Contact forces on a line: energy bounds for ABCD with masses 1 : 2 : 1 : 3

Particles on a continuous line, at zero total momentum, have H = Σpᵢ²/2mᵢ − Σgᵢⱼ δ(xᵢ − xⱼ), with ħ = 1, masses m_A = 1, m_B = 2, m_C = 1 and m_D = 3, and couplings g_AB = 4, g_AC = 3, g_AD = 2, g_BC = 2, g_BD = 2 and g_CD = −1. Bound the bottom E of the spectrum of ABCD, and test its stability.

Bounds given as decimals are rounded outwards (lower ones down, upper ones up), and decimal values of ε down. Percentages come from the printed numbers.

Pairs. If the kinetic energy is shared out as Σaᵢⱼpᵢⱼ², with pᵢⱼ conjugate to xᵢ − xⱼ, each attractive pair contributes at least −g²/4a. With μ the reduced mass, the naive a = 1/(6μ) drops the pairs' overall motion, and Hall and Post's a = (mᵢ + mⱼ)/(2μΣm) does not. Their optimized version also mixes spectators' momenta into each pᵢⱼ (particles are numbered alphabetically). Percentages are gaps to the best upper bound, relative to its size.
The attractive pairs AB, AC, AD, BC and BD get a = (1/4, 1/3, 2/9, 1/4, 5/36) and E ≥ −16 − 27/4 − 9/2 − 4 − 36/5 = −769/20 (127%), or a = (9/28, 2/7, 8/21, 9/28, 25/84) and E ≥ −112/9 − 63/8 − 21/8 − 28/9 − 84/25 ≥ −29.42 (74%). With p₁₂ = (p₁ − p₂)/2 − (7/96)p₃ − (13/96)p₄, p₁₃ = (p₁ − p₃)/2 + (16/87)p₂ + (11/58)p₄, p₁₄ = (p₁ − p₄)/2 − (2/57)p₂ + (1/38)p₃, p₂₃ = (p₂ − p₃)/2 + (39/160)p₁ + (23/80)p₄ and p₂₄ = (p₂ − p₄)/2 + (9/88)p₁ + (5/44)p₃, the shares can be a = (0.5443, 0.5630, 0.2959, 0.3466, 0.2646), rounded down, and E ≥ −21.39 (26%).

Orderings. Cut space into the orderings of the particles, and split each contact's g into shares y and y′ for the two orderings that meet there. In one ordering, give the particles numbers u that step up by y from left to right. Completing the squares |∂ᵢΨ + 2mᵢuᵢΨ|², with Σmu shifted to 0, absorbs those shares and leaves the energy ε = −2[Σmu² − (Σmu)²/Σm], so E ≥ min ε. One choice is y = g/2. Another is Barta's, 2mᵢuᵢ = −∂ᵢ ln ψ for ψ = exp(−Σκᵢⱼ|xᵢ − xⱼ|) with κ = μg, and then ε is ψ's local energy. Mirror images are counted together.
Here κ = 8/3 (AB), 3/2 (AC), 3/2 (AD), 4/3 (BC), 12/5 (BD) and −3/4 (CD).
ordering | ε for y = g/2 | 2mu from ψ | its ε
ABCD | −80/7 | −17/3, −16/15, 43/12, 63/20 | −24.42
ABDC | −97/7 | −17/3, −16/15, 93/20, 25/12 | −22.12
ACBD | −143/7 | −17/3, 11/12, 8/5, 63/20 | −18.77
ACDB | −41/7 | −17/3, 11/12, −33/20, 32/5 | −27.17
ADBC | −80/7 | −17/3, −3/20, 56/15, 25/12 | −21.72
ADCB | −24/7 | −17/3, −3/20, −7/12, 32/5 | −26.47
BACD | −185/7 | −32/5, −1/3, 43/12, 63/20 | −18.37
BADC | −157/7 | −32/5, −1/3, 93/20, 25/12 | −1157/72
BCAD | −32 | −32/5, 7/12, 8/3, 63/20 | −15.62
BDAC | −125/7 | −32/5, 33/20, 8/3, 25/12 | −16.42
CABD | −257/7 | −25/12, −8/3, 8/5, 63/20 | −8.02
CBAD | −248/7 | −25/12, −56/15, 8/3, 63/20 | −10.87
Halving is limited by CABD, where u = (0, 3/2, 7/2, 9/2) and E ≥ −2[175/2 − 22²/7] = −257/7 (117%). Barta's choice is limited by ACDB, and gives E ≥ −27.17 (60%).

Best shares. Maximizing min ε, with y + y′ ≥ g at each contact, is a convex problem, whose solution is rounded here. The last column compares its multipliers with the orderings' probabilities in the best one-term trial state, each rounded so that they add up to 1.
ordering | y | ε | probability
ABCD | 2.27, 1.67, −1.13 | −17.34 | 0.079 / 0.065
ABDC | 2.27, 0.96, 0.13 | −17.39 | 0.111 / 0.095
ACBD | 2.56, 0.33, 0.48 | −17.40 | 0.079 / 0.080
ACDB | 2.67, −0.68, 1.52 | −17.24 | 0.068 / 0.052
ADBC | 2.16, 1.04, 0.4 | −17.28 | 0.113 / 0.101
ADCB | 2.31, −0.32, 1.6 | −17.43 | 0.055 / 0.045
BACD | 1.73, 1.56, −1.23 | −17.26 | 0.060 / 0.053
BADC | 1.73, 0.75, 0.23 | −17.26 | 0.082 / 0.078
BCAD | 1.32, 1.44, −0.31 | −17.41 | 0.052 / 0.057
BDAC | 1.52, 1.25, 0.33 | −17.35 | 0.095 / 0.097
CABD | 0.44, 1.9, 0.48 | −17.32 | 0.108 / 0.149
CBAD | 0.68, 2.1, −0.16 | −17.35 | 0.098 / 0.128
So E ≥ −17.43, and with six decimals in y, E ≥ −17.33 (2.3%, 0.09 s).

Upper bounds. The state exp(−Σ c × gap between neighbours) is continuous if each rate c depends only on the two groups that the gap separates, and an ordering then has weight Π1/c, as does its mirror image.
Barta's ψ has c = 17/3 (A|BCD), 32/5 (B|ACD), 25/12 (C|ABD), 63/20 (D|ABC), 101/15 (AB|CD), 19/4 (AC|BD) and 349/60 (AD|BC), and the weighted mean of its unrounded ε gives E ≤ −16.05. Rates (5.2, 6.3, 2.8, 4.1, 6.7, 5.4, 6.3) give −16.73, and a sum of six such terms gives −16.94 (5.1 s).

Result. The same method bounds the fragments, whose energies are the break-up thresholds. For the whole cluster, −17.33 ≤ E ≤ −16.94. The thresholds obey E(ABD) ≥ −12.06, E(ABC) ≥ −11.45, E(CD) + E(AB) ≥ −5.34 and E(BD) + E(AC) ≥ −4.65, and the rest are no lower than the last, so ABCD is stable by at least 4.8.